Bounds on the magnetization of the Hubbard model on a chain with hexagons and four sites per cell at n = 1

Spin-½ electrons move on an infinite one-dimensional lattice with sites A, B, C and D in each cell. Each cell's bonds, with the far end's cell offset in brackets, are of four types:
  α: A–B
  β: B–D, C–A(1)
  γ: C–D
  δ: D–C(1)
Coordination numbers are 2 for A and B, and 3 for C and D.

  H = −Σ_bonds t T_ij + Σ_sites (U/2) q_i²,

with T_ij = Σ_σ (c†_iσ c_jσ + h.c.) and q_i = n_i − 1. Here t = 1 and U = 10. There is n = 1 electron per site. Let m be twice the total Sᶻ per site, and e(m) the lowest energy per site at that m. How large can m be in a ground state, with and without a field term −b m?

Bounds are rounded outwards (lower ones down, upper ones up), and the lines' intercepts down; a tiny safety margin can shift even round values. Percentages come from the printed numbers, and the percentage of saturation is rounded up.

Lower bounds come from Anderson's argument. In a symmetry-averaged state equivalent terms have equal means, so one cell of H − 2bSᶻ has the same mean as any cluster operator h with the same total coefficient for each type of term. That mean is at least the lowest level of h over all particle numbers, or the sum of these if several clusters share h. The equivalent sites are A ~ B and C ~ D. The coefficients are optimized on the sites B0 C0 D0 C1 (I) and C0 A1 B1 D1 (II), and then on D0 A1 B1 C1 D1 A2 C2, there with T_ij and S_i·S_j allowed on further pairs (S_i the spin at i), in 4 s a point. Sites are named by position, so B1 is site B of cell 1. Upper bounds are from matrix-product states of bond dimension up to 56. The gap between the two is given relative to the energy 0.3123 that the lowest trial state gains over uncorrelated sites, filled at random so as to minimize just the on-site terms. These have energy 0.

At m = 1/4, with sites numbered from 1 as listed, the coefficients on four sites, at b = 0.22, round to
  h on I = −1.03 T_13 − T_23 − T_34 + 1.19 q_1² + 0.51 q_2² + 8.88 q_3² + 0.51 q_4² − 0.08 Sᶻ_1 − 0.08 Sᶻ_2 − 0.53 Sᶻ_3 − 0.08 Sᶻ_4.
  h on II = −T_23 − 0.97(T_12 + T_34)/2 + 8.81(q_2² + q_3²)/2 + 0.1(q_1² + q_4²)/2 − 0.8(Sᶻ_2 + Sᶻ_3)/2 − 0.19(Sᶻ_1 + Sᶻ_4)/2.
With 0, 1, 2, … electrons the lowest levels are about 11.09, 1.59, 0.10, −0.57, −0.973, −0.57, 0.10, 1.59, 11.09 on I; 8.91, 3.26, −0.44, −0.65, −0.702, −0.65, −0.44, 3.26, 8.91 on II. The proved minima give e ≥ [−0.9728 − 0.7019 + 0.22]/4 ≥ −0.3637. A separate certificate, not shown, has less rounded coefficients, and its own minima over all particle numbers give −0.3631.

At m = 5/6, the coefficients on four sites, at b = 0.63, round to
  h on I = −1.16 T_13 − T_23 − T_34 + 2.65 q_1² + 0.67 q_2² + 8.58 q_3² + 0.67 q_4² − 0.82 Sᶻ_1 − 0.47 Sᶻ_2 − 1.3 Sᶻ_3 − 0.47 Sᶻ_4.
  h on II = −T_23 − 0.84(T_12 + T_34)/2 + 7.35(q_2² + q_3²)/2 + 0.08(q_1² + q_4²)/2 − 1.7(Sᶻ_2 + Sᶻ_3)/2 − 0.28(Sᶻ_1 + Sᶻ_4)/2.
The levels are about 12.57, 2.91, 0.03, −0.87, −1.530, −0.87, 0.03, 2.91, 12.57 on I; 7.43, 2.29, −0.86, −0.94, −0.990, −0.94, −0.86, 2.29, 7.43 on II. The proved minima give e ≥ [−1.5301 − 0.9901 + 0.63 × 10/3]/4 ≥ −0.1051. A separate certificate with less rounded coefficients gives −0.1046.

The table's other lower bounds, including all those on 7 sites, come from separate certificates that are not shown. Unless stated otherwise, what follows uses the better lower bound in each row. Full polarization is m = 1. Each certificate holds at every m, as a line of slope b below e(m).
m | lower bound, 4 sites | lower bound, 7 sites | upper bound | gap | the better bound's line
0 | −0.3965 | −0.3488 | −0.3123 | 12% | −0.3488
1/4 | −0.3631 | −0.3146 | −0.2831 | 10% | −0.3716 + 0.228m
1/2 | −0.2914 | −0.2423 | −0.2194 | 7.3% | −0.4233 + 0.362m
2/3 | −0.2091 | −0.1761 | −0.1599 | 5.2% | −0.4628 + 0.43m
3/4 | −0.1569 | −0.1378 | −0.1245 | 4.3% | −0.5511 + 0.551m
5/6 | −0.1046 | −0.0919 | −0.0853 | 2.1% | −0.5511 + 0.551m
The fully polarized state is a single product state, with e(1) = 0 exactly.

Without a field, no line may lie above a trial energy at the ground state's m. Here the state with m = 0 reaches −0.3123, so m ≤ (−0.3123 + 0.3716)/0.228 ≤ 0.27. That is 27% of saturation at most. The lattice is bipartite with equal sublattices and half filled, so by Lieb's theorem finite periodic samples of even length have singlet ground states. By convexity and spin reversal e(0) is the minimum, so full polarization costs at least 0.0000 + 0.3123 = 0.3123 and at most 0.0000 + 0.3488 = 0.3488 per site. To beat the state with m = 5/6, saturation needs b ≥ (0.0000 + 0.0853)/(1/6) ≥ 0.511.

In a field, m minimizes e − bm. A line a + sm and a trial value Φ of e − bm then require a + (s − b)m ≤ Φ.
  At b = 0.12 the state with m = 1/4 reaches −0.3131, so m ≤ (−0.3131 + 0.4233)/(0.362 − 0.12) ≤ 0.46.
  At b = 0.22 the state with m = 1/4 reaches −0.3381, so m ≤ (−0.3381 + 0.4628)/(0.43 − 0.22) ≤ 0.60.
  At b = 0.34 the state with m = 1/2 reaches −0.3894, so m ≥ (−0.3894 + 0.3716)/(0.228 − 0.34) ≥ 0.15 and m ≤ (−0.3894 + 0.5511)/(0.551 − 0.34) ≤ 0.77.
  At b = 0.44 the state with m = 3/4 reaches −0.4545, so m ≥ (−0.4545 + 0.4233)/(0.362 − 0.44) ≥ 0.40 and m ≤ (−0.4545 + 0.5511)/(0.551 − 0.44) ≤ 0.88.

Convexity also brackets the field that holds a given m between chords (lower limits under 0.01 are left out):
  m = 1/4: b ≤ (−0.1599 + 0.3146)/(5/12) ≤ 0.38
  m = 1/2: b ≥ (−0.2423 + 0.2831)/0.25 ≥ 0.16 and b ≤ (−0.0853 + 0.2423)/(1/3) ≤ 0.48
  m = 2/3: b ≥ (−0.1761 + 0.2194)/(1/6) ≥ 0.25 and b ≤ (0.0000 + 0.1761)/(1/3) ≤ 0.53
  m = 3/4: b ≥ (−0.1378 + 0.2194)/0.25 ≥ 0.32 and b ≤ (0.0000 + 0.1378)/0.25 ≤ 0.56
  m = 5/6: b ≥ (−0.0919 + 0.1599)/(1/6) ≥ 0.40 and b ≤ (0.0000 + 0.0919)/(1/6) ≤ 0.56